An infinite checkerboard sheet of GeO, with a cell of 5 bohr and model ions

The sheet has two perpendicular axes of 5 bohr, and each cell holds Ge at (0, 0, 0) and O at (1/2, 1/2, 0), given as two fractions of those axes and a height z in bohr. The atoms are clamped model ions, with Z = 4, r_c = 0.95 for Ge, and Z = 6, r_c = 0.55 for O. They repel as point charges, and attract an electron by −Z[erf(2r/r_c + 2) + erf(2r/r_c − 2)]/2r. Electrons, N = 10 per cell, move in all of three-dimensional space with kinetic energy p²/2 and repulsion 1/r (atomic units). Bound the ground-state energy per cell, e, in the limit of large periodic supercells. Then do the same for a second geometry (flat honeycomb sheet), with N = 10. That sheet has two axes of 5.9 bohr at 120°, and each cell holds Ge at (1/3, 2/3, 0) and O at (2/3, 1/3, 0), given as two fractions of those axes and a height z in bohr.

Bounds are rounded outwards (lower ones down, upper ones up). Gaps, percentages and bounds on energy differences come from the printed numbers.

From below. Replace the repulsion by erf(r/s)/r with s = 1.2, which is smaller and has a positive Fourier transform. Its energy then lies above its tangent at any reference charge (Onsager). Neutralize each ion by Gaussian clouds ∝ exp(−r²/w²), with the charges Ge 2.1 (w = 1.8) + 1.9 (w = 2.8); O 6 (w = 1.2). The electrons become independent, and a cloud of charge q adds q erf(r/√(w² + s²))/r to its ion's potential, which makes it short-ranged:

r | 0.4 | 0.7 | 1 | 2 | 3
Ge | 1.3 | 0.45 | −0.54 | −0.53 | −0.14
O | 0.61 | −2.9 | −2.4 | −0.29 | −0.025

The constants per cell are −N/(s√π) = −4.702 for the electrons' self-energy, −12.421 for the clouds', and 2.589 from the leftover repulsions Σqq′ erfc(d/√(w² + w′² + s²))/d between sites at distance d. They come from these pairs, at unrounded d:

pair | d | number per cell | energy
Ge–O | 3.536 | 4 | 2.251
Ge–Ge | 5.000 | 2 | 0.293
O–O | 5.000 | 2 | 0.010
Ge–Ge | 7.071 | 2 | 0.027
others | – | – | 0.008

Neumann walls can only lower the levels, so cut space at a centred slab of thickness 11. Outside it the potential exceeds −0.0049, and electrons that find no lower level are placed at that floor. Each screened ion's potential is negative from the walls on, so adding its mirror images lowers the potential inside and makes it periodic. Those bands are certified with 3131 cosine and plane waves, where a Schur complement for the others costs 0.0019, and on 81 k-points, where concavity in k costs 0.049. With both allowances they sum to at least −4.945, and the occupied ones, with all but the farthest waves' part of that complement, are:

band | parity | near k = 0 | sampled range | electrons | energy
1 | even in z | −1.226 | −1.226 to −1.160 | 2 | −2.388
2 | even in z | −0.352 | −0.611 to −0.352 | 2 | −1.058
3 | even in z | −0.318 | −0.522 to −0.266 | 2 | −0.746
4 | odd in z | −0.349 | −0.349 to −0.188 | 2 | −0.541
5 | even in z | −0.202 | −0.253 to 0.013 | 1.51 | −0.155
6 | odd in z | 0.057 | −0.038 to 0.135 | 0.39 | −0.007
The floor takes the other 0.1 of the 10 electrons, with energy −0.0005. The energies total −4.896. Concavity, the farthest waves and rounding take off another 0.049.

From above. Take Bloch orbitals that vanish on the walls (2986 waves, periodic parts frozen around each of 25 k-points). Confining the electric field to the slab can only raise its energy (Thomson), which bounds the electrostatics by an Ewald sum over mirror images, whose cores only repel. The freezing damps exchange at separation r by no more than a factor 1 − (r/13)², and what lies beyond is negative and dropped.

trial state | kinetic | ions and Hartree ≤ | exchange ≤ | e ≤ | time
unpolarized | 7.496 | −19.458 | −3.549 | −15.51 | 18 s

The lower bound depends on the clouds as follows, each with its own s. The sums list the three constants in the order above, and gaps are relative to the trial state's exchange energy.

clouds | s | constants + bands | e ≥ | gap to −15.51, over 3.549 | time
points (w = 0) | 1.9 | −2.969 − 15.441 + 0.235 − 4.286 | −22.47 | 196% | 9 s
Ge 4 (w = 2.2); O 6 (w = 1.3) | 1.2 | −4.702 − 11.958 + 2.328 − 5.148 | −19.48 | 112% | 8 s
Ge 2.1 (w = 1.8) + 1.9 (w = 2.8); O 6 (w = 1.2) | 1.2 | −4.702 − 12.421 + 2.589 − 4.945 | −19.48 | 112% | 6 s

At fixed clouds, s trades two losses, measured here in the best trial state: the dropped repulsion erfc(r/s)/r, mirror images included, and the energy of the density's fluctuations about its mean.

s | dropped repulsion | fluctuations | constants + bands | e ≥
0.54 | 0.321 | 7.17 | −10.448 − 14.206 + 1.985 − 1.575 | −24.25
0.84 | 0.801 | 3.73 | −6.717 − 13.469 + 2.197 − 2.570 | −20.56
1.2 | 1.67 | 2.07 | −4.702 − 12.421 + 2.589 − 4.945 | −19.48
1.5 | 2.60 | 1.39 | −3.761 − 11.524 + 3.044 − 7.733 | −19.98
1.8 | 3.70 | 1.00 | −3.134 − 10.666 + 3.624 − 10.839 | −21.02

The walls can also be moved in. The spreads are the electrons' uncertified rms z.

slab | potential outside ≥ | e ≥ (Neumann) | spread | e ≤ (Dirichlet) | spread
7 | −0.093 | −19.63 | some at the floor | −15.35 | 1.08
9 | −0.022 | −19.50 | some at the floor | −15.48 | 1.16
11 | −0.0049 | −19.48 | some at the floor | −15.51 | 1.20

So −19.48 ≤ e ≤ −15.51, a gap of 0.397 per electron. Per cell it is 112% of the trial exchange energy and 26% of the upper bound's size. Narrowing the slab to 7 costs 0.15 below and 0.16 above, and there the proved floor outside, which is not sharp, limits the Fermi level. At s = 1.2 the two losses make up 42.1% and 52.1% of the gap, and the band sum's allowances 1.3%, which leaves 4.5% for the rest.

The second sheet. With s = 1.2 and the clouds Ge 2.1 (w = 1.8) + 1.9 (w = 3.1); O 6 (w = 1.2), the pair terms include 2.307 from 3 Ge–O at 3.406, 0.239 from 3 Ge–Ge at 5.900, 0.001 from 3 O–O at 5.900, 0.033 from 3 Ge–O at 6.813 and 0.002 from 6 Ge–O at 9.012. In a slab of 11, the floor outside is −0.0088 and the bands fill to that floor:

band | parity | near k = 0 | sampled range | electrons | energy
1 | even in z | −1.221 | −1.221 to −1.200 | 2 | −2.414
2 | even in z | −0.347 | −0.555 to −0.347 | 2 | −1.026
3 | even in z | −0.347 | −0.472 to −0.347 | 2 | −0.806
4 | odd in z | −0.337 | −0.337 to −0.251 | 2 | −0.569
5 | even in z | −0.275 | −0.275 to 0.083 | 1.65 | −0.187
6 | odd in z | 0.040 | −0.017 to 0.046 | 0.3 | −0.005
The floor takes the other 0.05 of the 10 electrons, with energy −0.0004. The energies total −5.007. Concavity, the farthest waves and rounding take off another 0.032.

trial state | kinetic | ions and Hartree ≤ | exchange ≤ | e ≤ | time
unpolarized | 7.268 | −19.370 | −3.472 | −15.57 | 49 s

clouds | s | constants + bands | e ≥ | gap to −15.57, over 3.472 | time
points (w = 0) | 1.9 | −2.969 − 15.441 + 0.238 − 4.160 | −22.34 | 195% | 45 s
Ge 4 (w = 2.3); O 6 (w = 1.3) | 1.2 | −4.702 − 11.855 + 2.191 − 5.095 | −19.47 | 112% | 45 s
Ge 2.1 (w = 1.8) + 1.9 (w = 3.1); O 6 (w = 1.2) | 1.2 | −4.702 − 12.295 + 2.584 − 5.039 | −19.46 | 112% | 73 s

s | dropped repulsion | fluctuations | constants + bands | e ≥
0.54 | 0.307 | 7.24 | −10.448 − 14.064 + 2.095 − 1.711 | −24.13
0.84 | 0.760 | 3.78 | −6.717 − 13.334 + 2.268 − 2.752 | −20.54
1.2 | 1.56 | 2.11 | −4.702 − 12.295 + 2.584 − 5.039 | −19.46
1.5 | 2.40 | 1.43 | −3.761 − 11.408 + 2.944 − 7.622 | −19.85
1.8 | 3.37 | 1.03 | −3.134 − 10.560 + 3.392 − 10.459 | −20.77

slab | potential outside ≥ | e ≥ (Neumann) | spread | e ≤ (Dirichlet) | spread
7 | −0.12 | −19.63 | some at the floor | −15.41 | 1.08
9 | −0.033 | −19.48 | some at the floor | −15.54 | 1.17
11 | −0.0088 | −19.46 | some at the floor | −15.57 | 1.21

So −19.46 ≤ e ≤ −15.57, a gap of 0.389 per electron. Per formula unit, the second energy minus the first lies between −3.95 and 3.91, though the upper bounds alone differ by −0.06.